Thermal magnetization of the spin-½ transverse-field Ising ferromagnet on the chain with second neighbours at T = 3

The infinite chain with second neighbours has a site at each integer. Sites that differ by 1 share a bond of type 1, and those that differ by 2 share a bond of type 2. Each site has Pauli matrices X, Y, Z, and H is the sum of −XᵢXⱼ over bonds of type 1, −(1/2) XᵢXⱼ over bonds of type 2 and −3 Zᵢ over sites. Bound ⟨Z₁⟩, where spin 1 is on the site at 0, in any equilibrium state at temperature T = 3 that has all of H's symmetries.

Bounds are rounded outwards (lower ones down, upper ones up), unless marked "about". Gaps come from the printed numbers.

In equilibrium no local operator a can lower the free energy, which gives the energy–entropy balance ⟨a†[H,a]⟩/T ≥ ⟨a†a⟩ ln(⟨a†a⟩/⟨aa†⟩). The right side is convex, and so at least its tangent (1 + t)⟨a†a⟩ − c⟨aa†⟩ whenever c ≥ eᵗ.

Let spins 2, 3, 4, 5 and 6 be those at positions 1, −1, 2, −2 and 3. Then [H, X₁] = −6iY₁ and [H, Z₁] = 2iY₁X₂ + 2iY₁X₃ + iY₁X₄ + iY₁X₅, and so on. Symmetry, with complex conjugation, reduces the averages needed below to m₁ = ⟨Z₁⟩, m₂ = ⟨X₁X₂⟩ and m₃ = ⟨X₂X₃⟩. Each inequality is scaled to whole numbers.

For a lower bound:
a = X₂ + iY₂ has ⟨a†a⟩ = 2 − 2m₁, ⟨aa†⟩ = 2 + 2m₁ and ⟨a†[H,a]⟩ = −12 + 12m₁ + 4m₂ + 2m₃, and with t = −1/2, c = 5/8 gives −45 + 75m₁ + 16m₂ + 8m₃ ≥ 0.
As no m exceeds 1 in size, m₁ ≥ 7/25, about 0.280.

For an upper bound:
a = X₂ − iY₂ has ⟨a†a⟩ = 2 + 2m₁, ⟨aa†⟩ = 2 − 2m₁ and ⟨a†[H,a]⟩ = 12 + 12m₁ + 4m₂ + 2m₃, and with t = 2, c = 15/2 gives 39 − 51m₁ + 4m₂ + 2m₃ ≥ 0.
As no m exceeds 1 in size, m₁ ≤ 15/17, about 0.882.

Imposing this for every a on k connected sites, at 12 equally spaced t up to ±2.75, with stationarity and positive density matrices on k + 1 sites, is a semidefinite program. Gaps are relative to a 14-site cluster's uncertified 0.72.
k | shapes of k sites | unknown averages | m₁ ≥ | m₁ ≤ | gap | time
1 | 1 | 7 | 0.400 | 0.819 | 58% | 0.1 s
2 | 2 | 30 | 0.590 | 0.767 | 25% | 0.3 s
3 | 3 | 166 | 0.643 | 0.752 | 15% | 5 s

At k = 3, the range is [−0.977, 0.956] without the balance inequalities, [0.643, 0.956] with only the negative t, [0.429, 0.752] with only the positive t, and [0.640, 0.759] with four t up to ±2.25. Leaving out stationarity gives [0.611, 0.760]. At other temperatures, with the t spaced to suit, it is [0.237, 0.249] at T = 12, [0.427, 0.469] at T = 6, [0.779, 0.928] at T = 3/2 and [0.847, 0.956] at T = 3/4.